Sums of squares for the gap of a 5-state chain with a matrix-product ground state

On an infinite chain with the states |0⟩, |1⟩, |2⟩, |3⟩, |4⟩, Ω has amplitudes ⋯A(s₁)A(s₂)⋯, where
A(0) = [[0,1,0], [0,0,−1], [−2,0,0]]
A(1) = [[2,0,0], [0,−1,0], [0,0,−2]]
A(2) = [[0,2,0], [0,0,−2], [1,0,0]]
A(3) = [[0,0,1], [1,0,0], [0,1,0]]
A(4) = [[0,1,0], [0,0,2], [1,0,0]]
In H = Σhᵢ, each h projects 2 adjacent sites on the kernel of their density matrix in Ω. Bound the bulk gap Δ.

All bounds are rounded outwards (lower ones down, upper ones up). The percentage width comes from the printed bounds.

The entries of A(s₁)A(s₂) give the 2-site states that occur in Ω:
(1,1): |03⟩ + 4|11⟩ + 2|23⟩ − 2|30⟩ + |32⟩ + |34⟩ + |43⟩
(1,2): −|01⟩ + 2|10⟩ + 4|12⟩ + 2|14⟩ − 2|21⟩ + |33⟩ − |41⟩
(1,3): −|00⟩ − 2|02⟩ + 2|04⟩ + 2|13⟩ − 2|20⟩ − 4|22⟩ + 4|24⟩ − 2|31⟩ − |40⟩ − 2|42⟩ + 2|44⟩
(2,1): 2|00⟩ − |02⟩ − |04⟩ − |13⟩ + 4|20⟩ − 2|22⟩ − 2|24⟩ + 2|31⟩ − 4|40⟩ + 2|42⟩ + 2|44⟩
(2,2): −|03⟩ + |11⟩ − 2|23⟩ + |30⟩ + 2|32⟩ + |34⟩ + 2|43⟩
(2,3): 2|01⟩ + |10⟩ + 2|12⟩ − 2|14⟩ + 4|21⟩ + |33⟩ − 4|41⟩
(3,1): −4|01⟩ + 4|10⟩ − 2|12⟩ − 2|14⟩ + 2|21⟩ + |33⟩ + 2|41⟩
(3,2): −2|00⟩ − 4|02⟩ − 2|04⟩ − 2|13⟩ + |20⟩ + 2|22⟩ + |24⟩ − |31⟩ + |40⟩ + 2|42⟩ + |44⟩
(3,3): −2|03⟩ + 4|11⟩ + |23⟩ − |30⟩ − 2|32⟩ + 2|34⟩ + |43⟩
They span 9 of 25 dimensions. Products of length 2 span all 3×3 matrices and 3 sites have exactly 9 zero-energy states. So on any longer stretch those differ only by their end indices, and Ω is the infinite chain's only one. The range of h, split into the parts P that it does not mix, is the orthogonal complement, spanned by these vectors:
P₁: |04⟩ − |13⟩; |00⟩ + |40⟩ + |44⟩; |02⟩ − |04⟩ − |31⟩ + |44⟩; |00⟩ − |04⟩ − |13⟩ − |20⟩ + |24⟩ − |40⟩ − |44⟩; |02⟩ − |04⟩ − |20⟩ + |24⟩ + |31⟩ + |42⟩ + |44⟩; |20⟩ + |22⟩ − 2|42⟩ + |44⟩; |00⟩ − |02⟩ + |13⟩ − |20⟩ + |22⟩ − |24⟩ − |31⟩ − |40⟩; |02⟩ + |04⟩ + |20⟩ + 2|24⟩ + 2|42⟩ − |44⟩
P₂: |01⟩ + 2|33⟩ + |41⟩; 2|01⟩ + 2|10⟩ − |12⟩ − |21⟩; |01⟩ + 3|12⟩ − 3|14⟩ − 2|33⟩ + 3|41⟩; |12⟩ + 4|14⟩ + 4|21⟩ − 2|33⟩ + 2|41⟩
P₃: |11⟩ − |23⟩ − |34⟩ − |43⟩; |03⟩ + |30⟩ + 2|34⟩ − |43⟩; |03⟩ − |11⟩ − 2|23⟩ − 3|30⟩ − |32⟩ + |34⟩ + |43⟩; 2|03⟩ + |11⟩ − |23⟩ + |30⟩ − 2|32⟩ − 2|34⟩ + 2|43⟩

The transfer map E(X) = ΣA(s)XA(s)ᵀ is [[4,6,1], [1,1,9], [6,1,4]] on X₁₁,X₂₂,X₃₃ and [[−2,−3,1], [1,2,2], [1,1,−4]] on X₁₂,X₂₃,X₃₁ (likewise transposed). From (x − 1)²(x − 11)(x² + 5x + 1)²(x² + 2x + 25) = 0 its top eigenvalue is λ = 11, with left eigenvector L = diag(61, 43, 64) and right R = diag(1, 1, 1). The next in modulus is 5.00e^(±0.56πi), so the correlation length is 1.27.

One site has density matrix [[360,0,80,0,−153], [0,543,0,0,0], [80,0,480,0,14], [0,0,0,168,0], [−153,0,14,0,297]]/1848. A single mode Σₓe^(ikx)(Oₓ − ⟨O⟩)Ω is orthogonal to Ω, so Δ is at most its energy f/S, where f and S are the Fourier sums over all x of ⟨O₀†HOₓ⟩ and of the connected Cₓ = ⟨O₀†Oₓ⟩. Cₓ and S come from unrounded values. The 9 best distinct bounds from the |s⟩⟨t|, with k the best multiple of π/2 or π/3 for each O:
O | ⟨O⟩ | C₀, C₁, C₂ | f | k | S | Δ ≤
|0⟩⟨1| | 0 | 181/616, −265/5082, 0.0141 | 0.342 − 0.0337 cos k | π | 0.447 | 0.841
|1⟩⟨0| | 0 | 15/77, −265/5082, 0.0141 | 0.1395 − 0.04297 cos k | π | 551/1584 | 0.525
|1⟩⟨1| | 181/616 | 0.207, 0.0142, −0.00314 | 0.2273 − 0.05103 cos k | 0 | 0.2271 | 0.777
|1⟩⟨2| | 0 | 20/77, −50/2541, 41/55902 | 0.261 − 0.00845 cos k | π | 0.313 | 0.861
|1⟩⟨3| | 0 | 1/11, −0.00994, 0.00778 | 0.0821 + 0.00208 cos k | π | 0.137 | 0.585
|1⟩⟨4| | 0 | 9/56, −17/10164, 0.0181 | 0.15746 + 0.0041648 cos k | π | 0.21565 | 0.711
|2⟩⟨1| | 0 | 181/616, −50/2541, 41/55902 | 0.3003 − 0.007375 cos k | π | 0.3472 | 0.887
|2⟩⟨3| | 0 | 1/11, −89/10164, 0.00650 | 0.08888 − 0.01058 cos k | π | 0.1306 | 0.762
|2⟩⟨4| | 1/132 | 0.161, −0.0262, −0.00976 | 0.160 − 0.00502 cos k | 2π/3 | 0.212 | 0.767
Optimizing a plane wave of one tensor B that replaces the A's on 1, 2, 3 sites (36, 180, 900 parameters, 6 s) gives Δ ≤ 0.166, 0.133, 0.128 at k = π.

Lower bounds. Let εₘ be the least nonzero level of m consecutive terms with open ends. Terms more than 1 apart commute, so their products are ≥ 0, and ‖h‖ ≤ 1. Squaring the block and adding its translates, as Knabe did, then gives Δ ≥ (mεₘ − 1)/(m − 1), which no length below makes positive. More flexibly, a semidefinite program makes Σᵢⱼhᵢhⱼ/(m − |i − j|) − γΣhᵢ/m + Y⊗1 − 1⊗Y ≥ 0 on the block, where Y acts on the excited states of m − 1 terms, within each class of strings that they connect. Over all translates Y cancels and only distant products are missing, so H² ≥ γH and Δ ≥ γ.
m | largest matrix | εₘ ≥ | unknowns in Y | γ | seconds
2 | 47 | 0.1245 | 56 | fails (≈ −0.45) | 0.06
3 | 219 | 0.1113 | 2322 | 0.0569 | 6

What mattered at m = 3. Each version of that inequality is limited by a worst block state (uncertified), whose products at distance 0, 1, … add up to about the best γ, in units of its energy. With Y = 0 it has 26, 53, 21% of its energy on successive terms, whereas Y forces equal shares.
version | % of its energy in the leading parts of h | products by distance | γ
Y = 0 | P₁: 49, P₃: 33, P₂: 18 | 1.000, −1.354, 0.079 | none
no products beyond distance 1 | P₁: 49, P₂: 31, P₃: 20 | 1.000, −1.174 | none
full | P₁: 46, P₂: 30, P₃: 24 | 1.0000, −1.0302, 0.0872 | 0.0569
The best trial state puts 54, 27, 19% of its energy in P₁, P₂, P₃.

So 0.0569 ≤ Δ ≤ 0.128, a width of 56% of the upper bound. A ring of 6 sites has gap 0.129 (uncertified), but these bounds are for the infinite chain.